Magnetization curves of an Ising model on the triangular bilayer, with J₁, J₁′, J₃ and J₄

The infinite triangular bilayer consists of the integer points (x, y, z) with z = 0 or 1, with metric R² = x² + xy + y² + z². Each site has a spin σ = ±1, and H = Σ J σᵢσⱼ, counting each pair once, with couplings labelled by symmetry class.

class | R² | example | pairs per site
1 | 1 | (0,0,0) to (1,0,0), Δz = 0 | 3
1′ | 1 | (0,0,0) to (0,0,1), Δz = ±1 | 1/2
3 | 3 | (0,0,0) to (1,1,0) | 3
4 | 4 | (0,0,0) to (2,0,0), Δz = 0 | 3

Bound the least energy per site E₀ at each magnetization M from 0 to 1, for (J₁, J₁′, J₃, J₄) = (4, 2, 1, −1), (8, −1, 2, 1), (3, −2, 2, 1), (3, 1, 1, 1) and (12, −10, 2, 3).

With spatial averages M = ⟨σ⟩ and C = ⟨σᵢσⱼ⟩, the energy per site is E = 3J₁C₁ + (1/2)J₁′C₁′ + 3J₃C₃ + 3J₄C₄. An inequality that holds in every state of a small cluster can be averaged over all the cluster's symmetry images. That makes it a linear constraint on these moments in any configuration, periodic or not. Below, a, b, c, … are the values on a cluster's sites, in order, and brackets give the classes of their pairs. Coexisting domains of two structures attain the chord between their points (M, E). Kanamori's method proves a chord to be E₀ by writing E minus the chord as a sum of nonnegative terms.

For (4, 2, 1, −1), E = 12C₁ + C₁′ + 3C₃ − 3C₄. A search of periodic cells suggests these structures, with moments (M, C₁, C₁′, C₃, C₄):
I: σ = −1 only where y + z ≡ 0 mod 2 (4-site cell); (0, −1/3, −1, −1/3, 1); E = −9
II: σ = −1 only at (0,0,0), (0,1,1), with periods (2,0,0), (0,2,0) (8-site cell); (1/2, 0, 0, 0, 1); E = −3
III: σ = +1 everywhere; (1, 1, 1, 1, 1); E = 13

On the pair a (0,0,0), b (0,0,1) [in class 1′], L₁ = ⟨(1−a)(1−b)⟩ = 1 − 2M + C₁′ ≥ 0.
On the right triangle a (0,0,0), b (2,0,0), c (0,1,0) [ac in class 1; bc in 3; ab in 4], ⟨(b+c−a)²⟩ = 3 − 2C₁ + 2C₃ − 2C₄ ≥ 1, as the sum is odd, so L₂ = 1 − C₁ + C₃ − C₄ ≥ 0.
On the rhombus a (0,0,0), b (1,0,0), c (0,1,0), d (1,1,0) [ab, ac, bc, bd, cd in 1; ad in 3], ⟨(a+b+c+d−1)²⟩ = 5 − 8M + 10C₁ + 2C₃ ≥ 1, so L₃ = 2 − 4M + 5C₁ + C₃ ≥ 0.
Chord I–II is exact, as E − (12M − 9) = L₁ + (1/2)L₂ + (5/2)L₃ + (5/2)(1 − C₄) ≥ 0.
On (0,0,0), (1,0,0) [in class 1], L₄ = ⟨(1−a)(1−b)⟩ = 1 − 2M + C₁ ≥ 0.
Chord II–III is exact, as E − (32M − 19) = L₁ + 3L₂ + 15L₄ ≥ 0.

So in a field, with energy E − hM, M = 0 for 0 < h < 12, M = 1/2 for 12 < h < 32 and M = 1 for h > 32. A linear program at fixed M also bounds E₀, starting from the range that the one-site moment leaves each term alone (Fréchet's inequalities). The table gives its bound at the M of I and II as larger clusters are admitted, and the worst gap there, relative to the 9 by which I beats a random arrangement with the same M, which has E = 0.

M | 0 | 1/2 | gap
each term alone (Fréchet) | −19 | −3 | 111%
plus L on ≤ 3 sites | −19 | −3 | 111%
plus L on ≤ 4 sites | −9 | −3 | 0

For (8, −1, 2, 1), E = 24C₁ − (1/2)C₁′ + 6C₃ + 3C₄. The candidates are:
IV: σ = −1 only where y ≡ 0 mod 2 (4-site cell); (0, −1/3, 1, −1/3, 1); E = −15/2
V: σ = −1 only where x − y ≡ 0, 2 mod 5 (10-site cell); (1/5, −1/3, 1, 7/15, −1/15); E = −59/10
VI: σ = −1 only where x − y ≡ 0 mod 3 (6-site cell); (1/3, −1/3, 1, 1, −1/3); E = −7/2
VII: σ = −1 only at (0,0,0), (0,0,1), with periods (2,0,0), (0,2,0) (8-site cell); (1/2, 0, 1, 0, 1); E = 5/2
VIII: σ = −1 only where 2x − y ≡ 0 mod 7 (14-site cell); (5/7, 3/7, 1, 3/7, 3/7); E = 191/14
III: M = 1, E = 65/2

On (0,0,0), (1,0,0), (0,1,0) [all pairs in class 1], (a+b+c)² ≥ 1 gives L₅ = 1 + 3C₁ ≥ 0.
On the centred hexagon a (1,0,0), b (2,0,0), c (0,1,0), d (1,1,0), e (2,1,0), f (0,2,0), g (1,2,0) [ab, ac, ad, bd, be, cd, cf, de, df, dg, eg, fg in 1; ae, af, bc, bg, cg, ef in 3; ag, bf, ce in 4], ⟨(a+b+c+2d+e+f+g−1)²⟩ = 11 − 16M + 36C₁ + 12C₃ + 6C₄ ≥ 1, so L₆ = 5 − 8M + 18C₁ + 6C₃ + 3C₄ ≥ 0.
Chord IV–V is exact, as E − (8M − 15/2) = 2L₅ + L₆ + (1/2)(1 − C₁′) ≥ 0.
On a (0,0,0), b (1,0,0), c (2,0,0), d (0,1,0), e (1,1,0), f (0,2,0) [ab, ad, bc, bd, be, ce, de, df, ef in 1; ae, bf, cd in 3; ac, af, cf in 4], ⟨(a+b+c+d+e+f−1)²⟩ = 7 − 12M + 18C₁ + 6C₃ + 6C₄ ≥ 1, so L₇ = 1 − 2M + 3C₁ + C₃ + C₄ ≥ 0.
Chord V–VI is exact, as E − (18M − 19/2) = 3L₃ + 3L₇ + (1/2)(1 − C₁′) ≥ 0.
On a (0,0,0), b (1,0,0), c (2,0,0), d (0,1,0), e (1,1,0) [ab, ad, bc, bd, be, ce, de in 1; ae, cd in 3; ac in 4], ⟨(a+b+c+d+e−2)²⟩ = 9 − 20M + 14C₁ + 4C₃ + 2C₄ ≥ 1, so L₈ = 4 − 10M + 7C₁ + 2C₃ + C₄ ≥ 0.
Chord VI–VII is exact, as E − (36M − 31/2) = 3L₄ + 3L₈ + (1/2)(1 − C₁′) ≥ 0.
On the sites of L₆, ⟨(a+b+c+d+e+f+g−4)²⟩ = 23 − 56M + 24C₁ + 12C₃ + 6C₄ ≥ 1, so L₉ = 11 − 28M + 12C₁ + 6C₃ + 3C₄ ≥ 0.
Chord VII–VIII is exact, as E − (52M − 47/2) = 12L₄ + L₉ + (1/2)(1 − C₁′) ≥ 0.
On (0,0,0), (2,0,0) [in class 4], L₁₀ = ⟨(1−a)(1−b)⟩ = 1 − 2M + C₄ ≥ 0.
On (0,0,0), (1,1,0) [in class 3], L₁₁ = ⟨(1−a)(1−b)⟩ = 1 − 2M + C₃ ≥ 0.
Chord VIII–III is exact, as E − (66M − 67/2) = 24L₄ + 3L₁₀ + 6L₁₁ + (1/2)(1 − C₁′) ≥ 0.
So M = 0 for 0 < h < 8, M = 1/5 for 8 < h < 18, M = 1/3 for 18 < h < 36, M = 1/2 for 36 < h < 52, M = 5/7 for 52 < h < 66 and M = 1 for h > 66. At M = 0 the linear program's bound, with Fréchet's inequalities always kept, drops from −15/2 to −91/10 without L₅ and −19/2 without L₆. No other single L matters there.

For (3, −2, 2, 1), E = 9C₁ − C₁′ + 6C₃ + 3C₄. The candidates are:
IX: σ = −1 only where 2x − y ≡ 0, 1, 2, 3 mod 8 (16-site cell); (0, 0, 1, −1/3, −1/3); E = −4
X: σ = −1 only where 2x − y ≡ 0, 1, 3 mod 7 (14-site cell); (1/7, −1/7, 1, −1/7, −1/7); E = −25/7
XI: σ = −1 only where y ≡ 0 mod 3 (6-site cell); (1/3, 1/9, 1, −1/3, 1/9); E = −5/3
XII: σ = −1 only where 2x − y ≡ 0, 3 mod 7 (14-site cell); (3/7, 1/21, 1, 1/21, 1/21); E = −1/7
XIII: σ = −1 only where 2x − y ≡ 0, 3 mod 10 (20-site cell); (3/5, 1/3, 1, 1/5, 1/5); E = 19/5
VIII: M = 5/7, E = 47/7
III: M = 1, E = 17

On the regular hexagon a (1,0,0), b (2,0,0), c (0,1,0), d (2,1,0), e (0,2,0), f (1,2,0) [ab, ac, bd, ce, df, ef in 1; ad, ae, bc, bf, cf, de in 3; af, be, cd in 4], ⟨(a+b+c+d+e+f−1)²⟩ = 7 − 12M + 12C₁ + 12C₃ + 6C₄ ≥ 1, so L₁₂ = 1 − 2M + 2C₁ + 2C₃ + C₄ ≥ 0.
On the sites of L₆, ⟨(a+b+c+d+e+f+g)²⟩ = 7 + 24C₁ + 12C₃ + 6C₄ ≥ 1, so L₁₃ = 1 + 4C₁ + 2C₃ + C₄ ≥ 0.
Chord IX–X is exact, as E − (3M − 4) = (3/2)L₁₂ + (3/2)L₁₃ + (1 − C₁′) ≥ 0.
On the sites of L₆, ⟨(a+b+c+d+e+f+g−2)²⟩ = 11 − 28M + 24C₁ + 12C₃ + 6C₄ ≥ 1, so L₁₄ = 5 − 14M + 12C₁ + 6C₃ + 3C₄ ≥ 0.
Chord X–XI is exact, as E − (10M − 5) = (3/2)L₁₂ + (1/2)L₁₄ + (1 − C₁′) ≥ 0.
On the sites of L₁₂, ⟨(a+b+c+d+e+f−3)²⟩ = 15 − 36M + 12C₁ + 12C₃ + 6C₄ ≥ 1, so L₁₅ = 7 − 18M + 6C₁ + 6C₃ + 3C₄ ≥ 0.
Chord XI–XII is exact, as E − (16M − 7) = (1/2)L₁₄ + (1/2)L₁₅ + (1 − C₁′) ≥ 0.
Chord XII–XIII is exact, as E − (23M − 10) = (1/2)L₉ + (1/2)L₁₅ + (1 − C₁′) ≥ 0.
Chord XIII–VIII is exact, as E − ((51/2)M − 23/2) = (3/4)L₉ + (3/4)L₁₀ + (3/2)L₁₁ + (1 − C₁′) ≥ 0.
Chord VIII–III is exact, as E − (36M − 19) = 9L₄ + 3L₁₀ + 6L₁₁ + (1 − C₁′) ≥ 0.
So M = 0 for 0 < h < 3, M = 1/7 for 3 < h < 10, M = 1/3 for 10 < h < 16, M = 3/7 for 16 < h < 23, M = 3/5 for 23 < h < 51/2, M = 5/7 for 51/2 < h < 36 and M = 1 for h > 36. At M = 0 the linear program's bound drops from −4 to −11/2 without L₁₂ and −9/2 without L₁₃. No other single L matters there.

For (3, 1, 1, 1), E = 9C₁ + (1/2)C₁′ + 3C₃ + 3C₄. The candidates are:
XIV: σ = −1 only where x − y + 2z ≡ 0, 1 mod 4 (8-site cell); (0, −1/3, −1, 1/3, −1/3); E = −7/2
XV: σ = −1 only where x − y + z ≡ 0 mod 3 (6-site cell); (1/3, −1/3, −1/3, 1, −1/3); E = −7/6
XVI: σ = −1 only where x − y − z ≡ 0 mod 5 (10-site cell); (3/5, 1/5, 1/5, 7/15, 1/5); E = 39/10
XVII: σ = −1 only where 3x + 2y − z ≡ 0 mod 7 (14-site cell); (5/7, 3/7, 3/7, 3/7, 3/7); E = 93/14
III: M = 1, E = 31/2

Chord XIV–XV is exact, as E − (7M − 7/2) = (1/2)L₁ + 3L₇ ≥ 0.
On the sites of L₇, ⟨(a+b+c+d+e+f−3)²⟩ = 15 − 36M + 18C₁ + 6C₃ + 6C₄ ≥ 1, so L₁₆ = 7 − 18M + 9C₁ + 3C₃ + 3C₄ ≥ 0.
Chord XV–XVI is exact, as E − (19M − 15/2) = (1/2)L₁ + L₁₆ ≥ 0.
Chord XVI–XVII is exact, as E − (24M − 21/2) = (1/2)L₁ + 3L₄ + (1/2)L₉ + (3/2)L₁₀ ≥ 0.
Chord XVII–III is exact, as E − (31M − 31/2) = (1/2)L₁ + 9L₄ + 3L₁₀ + 3L₁₁ ≥ 0.
So M = 0 for 0 < h < 7, M = 1/3 for 7 < h < 19, M = 3/5 for 19 < h < 24, M = 5/7 for 24 < h < 31 and M = 1 for h > 31. At M = 0 the linear program's bound drops from −7/2 to −9/2 without L₇. No other single L matters there.

For (12, −10, 2, 3), E = 36C₁ − 5C₁′ + 6C₃ + 9C₄. The candidates are:
XVIII: σ = −1 only where x − y ≡ 0, 1 mod 4 (8-site cell); (0, −1/3, 1, 1/3, −1/3); E = −18
VI: M = 1/3, E = −14
XIX: σ = −1 only where x − y ≡ 0 mod 5 (10-site cell); (3/5, 1/5, 1, 7/15, 1/5); E = 34/5
VIII: M = 5/7, E = 118/7
III: M = 1, E = 46

On (0,0,0), (2,0,0), (0,2,0) [all pairs in class 4], (a+b+c)² ≥ 1 gives L₁₇ = 1 + 3C₄ ≥ 0.
Chord XVIII–VI is exact, as E − (12M − 18) = 6L₅ + 6L₇ + L₁₇ + 5(1 − C₁′) ≥ 0.
Chord VI–XIX is exact, as E − (78M − 40) = 18L₄ + 3L₁₀ + 2L₁₆ + 5(1 − C₁′) ≥ 0.
Chord XIX–VIII is exact, as E − (88M − 46) = 24L₄ + L₉ + 6L₁₀ + 5(1 − C₁′) ≥ 0.
Chord VIII–III is exact, as E − (102M − 56) = 36L₄ + 9L₁₀ + 6L₁₁ + 5(1 − C₁′) ≥ 0.
So M = 0 for 0 < h < 12, M = 1/3 for 12 < h < 78, M = 3/5 for 78 < h < 88, M = 5/7 for 88 < h < 102 and M = 1 for h > 102.

The searches whose results were kept took 0.08 s, with candidate clusters and inequalities already listed.